Enclosing the natural occupation numbers of HSiBr

HSiBr lies in the yz plane, with z pointing from Si to Br and H on the +y side. It has Si–H = 1.54 Å, Si–Br = 2.27 Å and ∠HSiBr = 95°. Ĥ is the Coulomb Hamiltonian of 12 electrons (38 more are frozen) in 9 orbitals: 15a′² 16a′² 17a′² 6a″² 18a′² 19a′² of Hartree–Fock (RHF) in cc-pVDZ, and the 3 virtual combinations closest to the STO-3G space. Its rounded integrals define a finite-basis problem, not the continuum one. Energies are in mEh, with totals counted from E(RHF) = −2861.893 Eh. The Fock levels are 15a′ −1011 (91% on Br), 16a′ −664 (57% on Si), 17a′ −486 (52% on Br), 6a″ −430, 18a′ −430, 19a′ −346 (60% on Si), 7a″ 102 (94% on Si), 20a′ 251 (74% on Si) and 21a′ 419 (59% on Si). Percentages are uncertified weights of orbitals on atoms and, below, of vectors in excitations i → a of the RHF determinant (only the largest are listed).

ψ is the lowest of 1316 ¹A′ states (in Cs), and n₁ ≥ … ≥ n₉ are the eigenvalues of its spin-summed one-electron density matrix. Given sharp floors L under its energy and β under the next level, bound them from the energies E and occupations of trial states φ: Ritz vectors in the Hartree–Fock determinant's Krylov spaces. Bounds are rounded outwards. Widths are taken from the printed bounds; other table entries, intermediate steps and diagnostics use unrounded values.

As an exception, sums of occupations come from their rounded bounds. The margin (±) from Weyl's inequality is rounded up.

The second ¹A′ level (83% 6a″ → 7a″), rounded down, is β = 234. A verified Cholesky factorization of Ĥ − β plus a rank-one term proves that only ψ lies below it (this step needs the whole matrix, and is not timed below). A converged Temple bound gives L ≈ −40.197. By Eckart, the angle between φ and ψ has sin²θ ≤ (E − L)/(β − L). Half of any orbital's occupation is a probability, sin²α, and no measurement separates two states by more than their angle, so α moves by at most θ. By min–max this holds for each n_k.

Krylov 4 lies 0.68176 above L, so θ ≤ arcsin √(0.68176/274.197) ≈ 0.04989. Its n₇ = 0.0312 has α = 0.1253, so ψ's lies between 2 sin²(0.1253 − θ) and 2 sin²(0.1253 + θ), in [0.011, 0.061]. Its n₆ = 1.9645 has α = 1.4372, so ψ's lies between 2 sin²(1.4372 − θ) and 2 sin²(1.4372 + θ), in [1.933, 1.987]. Weyl's inequality with the trace distance gives only n₇ = 0.0312 ± 0.0998, which does not even prove it positive. The last column divides by the uncertified true n₇ = 0.0398.
φ | dimension | ms to find φ | E − L | θ ≤ | true θ (uncertified) | n₆ of φ | of ψ | n₇ of φ | of ψ | width/n₇
RHF | 1 | <0.1 | 40.2 | 0.393 | 0.21 | 2 | [1.706, 2] | 0 | [0, 0.294] | 7.4
Krylov 2 | 2 | 2 | 5.55 | 0.143 | 0.089 | 1.9787 | [1.881, 2] | 0.0232 | [0, 0.123] | 3.1
Krylov 4 | 4 | 4 | 0.682 | 0.0499 | 0.036 | 1.9645 | [1.933, 1.987] | 0.0312 | [0.011, 0.061] | 1.3
Krylov 6 | 6 | 5 | 0.160 | 0.0242 | 0.018 | 1.9580 | [1.943, 1.971] | 0.0378 | [0.025, 0.053] | 0.70
Krylov 8 | 8 | 6 | 0.0460 | 0.0130 | 0.0097 | 1.9564 | [1.948, 1.964] | 0.0396 | [0.032, 0.048] | 0.40
Krylov 12 | 12 | 9 | 0.00241 | 0.00297 | 0.0023 | 1.9563 | [1.9545, 1.9581] | 0.0399 | [0.0382, 0.0416] | 0.085
Krylov 16 | 16 | 12 | 0.000176 | 0.000803 | 0.00056 | 1.9565 | [1.95598, 1.95693] | 0.0398 | [0.03940, 0.04030] | 0.023

With Krylov 16's θ ≤ 0.000803:
occupation | φ's natural orbital | in φ | α | in ψ
n₁ | 92% 15a′ | 1.99974 | 1.55946 | [1.999705, 1.999779]
n₂ | 69% 18a′ | 1.99942 | 1.55374 | [1.99936, 1.99948]
n₃ | 100% 6a″ | 1.99288 | 1.51111 | [1.99269, 1.99308]
n₄ | 43% 16a′ | 1.98560 | 1.48583 | [1.98532, 1.98587]
n₅ | 51% 17a′ | 1.97895 | 1.46803 | [1.97862, 1.97928]
n₆ | 68% 19a′ | 1.95646 | 1.42270 | [1.95598, 1.95693]
n₇ | 100% 7a″ | 0.03985 | 0.14163 | [0.03940, 0.04030]
n₈ | 57% 21a′ | 0.02511 | 0.11228 | [0.02475, 0.02547]
n₉ | 57% 20a′ | 0.02199 | 0.10506 | [0.02165, 0.02233]

The weak occupations, from n₇ on, add up to [0.0858, 0.0881], while 12 less the others gives [0.0855, 0.0884]. Between 0.02 and 1.98, a common rule for choosing active orbitals, lie n₅ to n₉, and provably no others. Lowering L by 0.1 would widen n₇ to [0.029, 0.052], by 1 to [0.013, 0.081] and by 10 to [0, 0.211].

Varying ∠HSiBr, with new orbitals, Krylov 16 gives:
∠HSiBr | E − L | β − L | θ ≤ | n₆ of φ | of ψ | n₇ of φ | of ψ
90° | 0.000167 | 273 | 0.000783 | 1.9569 (19a′) | [1.95646, 1.95738] | 0.0393 (7a″) | [0.03881, 0.03969]
95° | 0.000176 | 274 | 0.000803 | 1.9565 (19a′) | [1.95598, 1.95693] | 0.0398 (7a″) | [0.03940, 0.04030]
120° | 0.000228 | 271 | 0.000918 | 1.9520 (19a′) | [1.9514, 1.9526] | 0.0451 (7a″) | [0.0445, 0.0457]
140° | 0.000679 | 210 | 0.00180 | 1.9436 (19a′) | [1.9423, 1.9448] | 0.0535 (7a″) | [0.0523, 0.0547]
160° | 0.00414 | 127 | 0.00571 | 1.9226 (19a′) | [1.9181, 1.9270] | 0.0709 (7a″) | [0.0667, 0.0752]